Casimir inequalities for a spin-(1, 1, ½, 3/2) Heisenberg strip with four sites, one triangle and one pentagon per cell

Each cell n ∈ ℤ has spins aₙ, bₙ, cₙ and dₙ of lengths 1, 1, ½ and 3/2 (ħ = 1), and

H = Σₙ [aₙ·bₙ + aₙ·cₙ + cₙ·bₙ₊₁ + bₙ·dₙ + dₙ·aₙ₊₁ + bₙ·aₙ₊₁].

Bound the ground-state energy per cell, e, in exact rationals by adding angular momenta.

Bounds and percentage ranges are rounded outwards (lower ends down, upper ends up), but a fraction's decimal after ≈ is rounded to the nearest. The gap and percentages come from the printed bounds.

Averaged over n, let x = ⟨aₙ·bₙ⟩, y = ⟨aₙ·cₙ + cₙ·bₙ₊₁⟩/2, z = ⟨bₙ·dₙ + dₙ·aₙ₊₁⟩/2 and u = ⟨bₙ·aₙ₊₁⟩, so that e = x + 2y + 2z + u. A block here is two groups of spins, with one coupling inside each and one between them. The pairs in a group of total length A add up to [A(A + 1) − Σs(s + 1)]/2, and groups of lengths A ≥ B have a scalar product in [−B(A + 1), AB]. A block's lowest level, averaged over its images under the lattice's symmetries, is a linear inequality on the means, and a linear program combines these.

Single bonds give x ≥ −2, y ≥ −1, z ≥ −5/2 and u ≥ −2, so e ≥ −2 − 2 − 5 − 2 = −11.

Blocks of three spins:
- a₁·(b₁ + c₁) ≥ −1×(3/2 + 1), so x + y ≥ −5/2 (the last optimum had −3).
- c₁·(a₁ + b₂) ≥ −½×(2 + 1), so y ≥ −3/4 (was −1).
- (b₁ + d₁ + a₂)² ≥ 3/4 (spin ½ or more) puts its three pairs' sum at or above (3/4 − 2×2 − 15/4)/2, so 2z + u ≥ −7/2 (was −7).
Then e = (x + y) + y + (2z + u) ≥ −5/2 − 3/4 − 7/2 = −27/4 = −6.75. An optimal point is x = −7/4, y = −3/4, z = −5/4, u = −1. Such blocks of four, five or six gain nothing in x, y, z and u alone.

Bring in the uncoupled p = ⟨aₙ·dₙ + dₙ·bₙ₊₁⟩/2 and q = ⟨aₙ·aₙ₊₁ + bₙ·bₙ₊₁⟩/2, which must cancel in the end:
- a₂·(d₁ + b₂ + c₂) ≥ −1×(3 + 1), so x + y + z ≥ −4.
- With a₁ + d₁ + a₂ of length ½, 3/2, 5/2 or 7/2, 5 b₁·(a₁ + d₁ + a₂) + 2 (a₁·d₁ + a₁·a₂ + d₁·a₂) is at least −5 − 7 = −12, −25/2 − 4 = −33/2, −35/2 + 1 = −33/2 or −45/2 + 8 = −29/2, so 5x + 7z + 5u + 2p + 2q ≥ −33/2.
- With d₁ + a₂ of length ½, 3/2 or 5/2, −3 a₁·(d₁ + a₂) + 2 d₁·a₂ is at least −3/2 − 5 = −13/2, −9/2 − 2 = −13/2 or −15/2 + 3 = −9/2, so 2z − 3p − 3q ≥ −13/2.
Then e = (1/4)(x + y + z) + (3/20)(5x + 7z + 5u + 2p + 2q) + (7/4)y + (1/4)(2z + u) + (1/10)(2z − 3p − 3q) ≥ −1 − 99/40 − 21/16 − 7/8 − 13/20 = −101/16 = −6.3125. An optimal point is x = −21/16, y = −3/4, z = −31/16, u = 3/8, p = 7/8, q = 0.

Bring in the uncoupled r = ⟨aₙ·bₙ₊₁⟩, which must cancel in the end:
- Of the 12 choices of length for a₁ + d₁ + b₂ and b₁ + a₂, 28 (b₁ + a₂)·(a₁ + d₁ + b₂) + 8 (a₁·d₁ + a₁·b₂ + d₁·b₂) + 63 b₁·a₂ is least at (5/2, 1), (7/2, 1) and (7/2, 2), the first giving −98 + 4 − 63 = −157, so 56x + 56z + 63u + 16p + 56q + 8r ≥ −157.
- With a₁ + b₁ + d₁ of length ½, 3/2, 5/2 or 7/2, −5 b₂·(a₁ + b₁ + d₁) + 2 (a₁·b₁ + a₁·d₁ + b₁·d₁) is at least −5/2 − 7 = −19/2, −15/2 − 4 = −23/2, −25/2 + 1 = −23/2 or −35/2 + 8 = −19/2, so 2x + 2z − 3p − 5q − 5r ≥ −23/2.
- With a₁ + b₂ of length 0, 1 or 2, 4 c₁·(a₁ + b₂) + a₁·b₂ is at least 0 − 2 = −2, −4 − 1 = −5 or −6 + 1 = −5, so 8y + r ≥ −5.
Then e = (450/1513)(x + y + z) + (727/7565)(5x + 7z + 5u + 2p + 2q) + (7/3026)(56x + 56z + 63u + 16p + 56q + 8r) + (70/1513)(2x + 2z − 3p − 5q − 5r) + (322/1513)(8y + r) + (1131/3026)(2z + u) + (228/7565)(2z − 3p − 3q) ≥ −1800/1513 − 23991/15130 − 1099/3026 − 805/1513 − 1610/1513 − 7917/6052 − 1482/7565 = −2221/356 ≈ −6.2388. An optimal point is x = −471/356, y = −63/89, z = −701/356, u = 39/89, p = 475/356, q = −171/356, r = 59/89.

All two-group blocks of up to six among seven consecutive spins (ordered a₁, b₁, c₁, d₁, a₂, …), with 16 unknowns, give e ≥ −6.0713 from 12 inequalities, a separate certificate that is not printed. The uncoupled p, q and r were picked with hindsight, by trying subsets of the means in this program's certificate.

From above, take products of blocks in which two groups at full length are coupled to their least total spin. The projection theorem gives the moments, and a bond between blocks has their product. Periods of 1 and 2 cells were searched.
- Single spins, repeated every two cells: point a₁, d₁, b₂, c₂ up and b₁, c₁, a₂, d₂ down. Then x = −1, y = −1/2, z = −3/2 and u = 1, so e ≤ −4.
- Pairs, repeated every two cells: couple d₁ with a₂ to total spin ½, pointing up, so that ⟨d₁·a₂⟩ = −5/2, ⟨dᶻ₁⟩ = 5/6 and ⟨aᶻ₂⟩ = −1/3; likewise d₂ with b₂, pointing down; point a₁, c₂ up and b₁, c₁ down. Then x = (−1 − 1/9)/2 = −5/9, y = (−2×1/2 − 2×1/6)/4 = −1/3, z = (−2×5/2 − 2×5/6)/4 = −5/3 and u = 1/3, so e ≤ −38/9 ≈ −4.2222.
- Up to five spins, repeated every two cells: couple d₁ + b₂ + c₂ (spin 3) with a₂ to total spin 2, pointing down, so that ⟨d₁·a₂⟩ = −2, ⟨a₂·b₂⟩ = −4/3, ⟨a₂·c₂⟩ = −2/3, ⟨dᶻ₁⟩ = −4/3, ⟨bᶻ₂⟩ = −8/9, ⟨cᶻ₂⟩ = −4/9 and ⟨aᶻ₂⟩ = 2/3; likewise d₂ + b₃ + c₃ with a₃, pointing up. Then x = −4/3, y = (−2×2/3 − 2×32/81)/4 = −43/81, z = (−2×2 − 2×32/27)/4 = −43/27 and u = 16/27, so e ≤ −404/81 ≈ −4.9877.

Numerically, weighted clusters of 9 spins certify e ≥ −5.834 (0.4 s for the best cluster tried), and a matrix-product state of bond dimension 32 certifies e ≤ −5.636 (2 s). The gap between the rational bounds −6.0713 (from all two-group blocks) and −404/81 is 1.08, about 19% of |e| ≈ 5.636. By the numerical bounds, the rational lower bound's own error is 21 to 41% of that gap.

The matrix-product state has x = −1.232, y = −0.632, z = −1.867, u = 0.593, p = 1.179, q = −0.480 and r = 0.538 (uncertified). Its excess over −2221/356, which includes its own error, is the sum of each inequality's slack times its multiplier:

inequality | slack | multiplier | product
x + y + z ≥ −4 | 0.269 | 450/1513 | 0.080
5x + 7z + 5u + 2p + 2q ≥ −33/2 | 1.634 | 727/7565 | 0.157
56x + 56z + 63u + 16p + 56q + 8r ≥ −157 | 17.103 | 7/3026 | 0.040
2x + 2z − 3p − 5q − 5r ≥ −23/2 | 1.475 | 70/1513 | 0.068
8y + r ≥ −5 | 0.482 | 322/1513 | 0.103
2z + u ≥ −7/2 | 0.359 | 1131/3026 | 0.134
2z − 3p − 3q ≥ −13/2 | 0.669 | 228/7565 | 0.020

These products, from the rounded means, add up to 0.602.

With coupling J on the u bonds, e = x + 2y + 2z + Ju. Keep to coupled pairs. Other blocks then matter too:
- d₁·(b₁ + a₂) ≥ −3/2×(2 + 1), so z ≥ −9/4.
- a₂·(b₁ + b₂ + c₂) ≥ −1×(5/2 + 1), so x + y + u ≥ −7/2.
- With b₁ + a₂ of length 0, 1 or 2, 2 d₁·(b₁ + a₂) + 5 b₁·a₂ is at least 0 − 10 = −10, −5 − 5 = −10 or −9 + 5 = −4, so 4z + 5u ≥ −10.
- a₂·(b₁ + c₂) ≥ −1×(3/2 + 1), so y + u ≥ −5/2.

J | optimal x, y, z, u | e ≥
0 to 1/2 | −1, −3/4, −9/4, 1 | −7 + J
1/2 to 1 | −7/4, −3/4, −3/2, −1/2 | −25/4 − (1/2)J
1 to 7/2 | −7/4, −3/4, −5/4, −1 | −23/4 − J
7/2 to 4 | −1, −3/4, −5/16, −7/4 | −25/8 − (7/4)J